Bounds on the Coulomb energies of Fe²⁴⁺ in its 2³S state

Fe²⁴⁺ has H = −½∇₁² − ½∇₂² − 26/r₁ − 26/r₂ + 1/r₁₂, in atomic units, in the continuum, with a fixed nucleus. ψ is its lowest ³S state, 2³S. Enclose ⟨1/r₁ + 1/r₂⟩ and ⟨1/r₁₂⟩, using Hylleraas trial functions φ: exponentials times polynomials in r₁, r₂ and r₁₂, integrated in interval arithmetic. Bounds are rounded outwards. Widths are taken from the printed bounds; other table entries, intermediate steps and diagnostics use unrounded values.

Temple's L and the floor β are rounded down. The table's values of τ are rounded up.

Dropping the repulsion lowers every level, so the second ³S level of Fe²⁴⁺ is above the bare 1s3s energy, β = −338(1 + 1/9) = −3380/9 ≈ −375.56. The 286-term function has the energy U = −417.6614565279 and variance 6.43×10⁻⁶, so Temple gives L = U − 6.43×10⁻⁶/42.11 ≈ −417.661456681.

φ = exp(−25r₁ − 7r₂) − (1 ↔ 2) has E ≈ −414.2443, so by Eckart its angle to the 2³S state has tan θ ≤ τ = √((E − L)/(β − E)) = √(3.4171/38.689) ≈ 0.2972. Expanding ⟨ψ|A|φ⟩ about either state shows that their means differ by at most τ(Δ + Δ_ψ), with Δ and Δ_ψ the standard deviations of A in φ and ψ. For A ≥ 0, Cauchy–Schwarz also gives Weinhold's ⟨A⟩ ≥ (a − τΔ)²/(a(1 + τ²)). By the virial theorem, ψ's kinetic energy is ⟨T⟩ ≤ −L = 417.7.

For A = 1/r₁ + 1/r₂, φ's direct term is 32 and its exchange term −10.22, over a norm of 1 − 0.3194, so the mean is a ≈ 32.00, with Δ = 27.39. Hardy's inequality gives A² ≤ 16T, so with the lower bound found next Δ_ψ² ≤ 6683 − 16.34², and ⟨A⟩ ≤ 32.00 + 0.2972×(27.39 + 80.1) ≈ 63.95. From below, ⟨A⟩ ≥ (32.00 − 0.2972×27.39)²/(32.00×1.0883) ≈ 16.34.

For A = 1/r₁₂, φ's direct term is 6.403 and its exchange term −3.194, over a norm of 1 − 0.3194, so the mean is a ≈ 4.715, with Δ = 2.656. Hardy's inequality, for a function odd in the relative coordinate, gives A² ≤ 4T/9, so with the lower bound found next Δ_ψ² ≤ 185.6 − 3.003², and ⟨A⟩ ≤ 4.715 + 0.2972×(2.656 + 13.29) ≈ 9.46. From below, ⟨A⟩ ≥ (4.715 − 0.2972×2.656)²/(4.715×1.0883) ≈ 3.003.

Each row takes the same L, and all terms up to a total degree, with the exponents (26, 12.5) from degree 1 and (28.5, 15.5) from degree 6. The coefficients minimize E, but at degree 1 they are then rounded to two digits:
degree | terms | seconds | E − L | τ | ⟨1/r₁ + 1/r₂⟩ in φ | in ψ | ⟨1/r₁₂⟩ in φ | in ψ
0 | 1 | 0.61 (mostly shared set-up) | 3.42 | 0.298 | 32.00 | [16.3, 64.0] | 4.715 | [3.00, 9.46]
1 | 4 | 0.16 | 0.00459 | 0.0105 | 32.28 | [31.7, 33.4] | 4.778 | [4.73, 4.94]
2 | 10 | 0.19 | 2.12×10⁻⁵ | 0.000709 | 32.31 | [32.27, 32.39] | 4.791 | [4.787, 4.802]
3 | 20 | 0.24 | 4.01×10⁻⁶ | 0.000309 | 32.31 | [32.295, 32.344] | 4.791 | [4.7893, 4.7954]
4 | 35 | 0.42 | 1.19×10⁻⁶ | 0.000169 | 32.312 | [32.302, 32.330] | 4.7907 | [4.7899, 4.7933]
6 | 84 | 2.3 | 1.93×10⁻⁷ | 6.77×10⁻⁵ | 32.312 | [32.308, 32.319] | 4.7907 | [4.7904, 4.7918]
8 | 165 | 6.1 | 1.55×10⁻⁷ | 6.07×10⁻⁵ | 32.312 | [32.3087, 32.3183] | 4.7907 | [4.7904, 4.7917]
10 | 286 | 19 | 1.53×10⁻⁷ | 6.03×10⁻⁵ | 32.312 | [32.3087, 32.3183] | 4.7907 | [4.7904, 4.7917]

The last intervals are 0.030% and 0.027% of their middles wide. From degree 6 on, most of E − L is Temple's own gap U − L, so that only a better L would help much. The largest function's spreads are 27.2 and 2.27, against the bounds on Δ_ψ of 75.1 and 12.8. What follows uses the last row. The virial theorem also ties the two: 26⟨1/r₁ + 1/r₂⟩ = ⟨1/r₁₂⟩ − 2E₀. That puts ⟨1/r₁ + 1/r₂⟩, which is −dE₀/dZ, in [32.312050, 32.312101], 190 times narrower than the direct interval.